A Delsarte–Yudin test of the axes through a regular simplex with 11 vertices as a ground state of exp(−2r)/r on ℝP⁹

N = 11 undirected axes in ℝ¹⁰ act as classical particles. Two at an angle θ have the distance r = sin θ. The energy E sums exp(−2r)/r over all 55 pairs, and E₀ is its minimum. The candidate is the axes through the vectors in ℝ¹¹ with 1 entry 10 and 10 entries −1, normalized, in the hyperplane of zero sum.

Bounds are rounded outwards (lower ones down, upper ones up).

Each has squared length 110. Moving j of the positive entries, in C(1, j) C(10, j) ways, lowers the dot product by 121j, so the inner product of the unit vectors is 1 − (11/10)j. For axes these inner products are squared.

Write exp(−2r)/r as f(t), with t = cos²θ. The zonal polynomials of ℝP⁹ are P₁ = (10t − 1)/9, P₂ = (56t² − 24t + 1)/33, P₃ = (1344t³ − 1120t² + 210t − 5)/429, … Decimals are calculated from unrounded values, and then rounded.
t | partners n | f | P₁ | P₂ | P₃
1/100 | 10 | 0.1373875 | −1/10 | 29/1250 | −2851/406250
So E/N = ½ Σ n f = 0.686938. The candidate's structure factors S_k = 1 + Σ n P_k are S₁ = 0, S₂ = 154/125, S₃ = 37774/40625, so it's a 1-design. Any configuration's S_k are sums of squares, and for h = Σ c_k P_k,
2E/N = 11c₀ − h(1) + Σ n (f − h) + Σ_(k≥1) c_k S_k.
A bound needs h ≤ f and c₁, c₂, … ≥ 0.

Equality needs h to touch f at the candidate's value of t, tangentially. That takes degree 1, which the design's strength covers. At t = 1/100, f = 0.1373875 and f′ = 0.2074673, so the tangent is h = 0.1560596 + 0.1867206 P₁. The slack f − h = (t − 1/100)² f⁽²⁾(ξ)/2 is nonnegative, like every derivative of f.

Hence E₀/N ≥ (11c₀ − h(1))/2 ≈ (11 × 0.1560596 − 0.34278)/2. Both slack sums vanish exactly on the candidate, so it is a ground state, and 0.686937 ≤ E₀/N ≤ 0.686938. Newton's products have no negative coefficient on P₁, P₂, …, so the proof works for every f with nonnegative derivatives: the candidate is universally optimal in Cohn and Kumar's sense.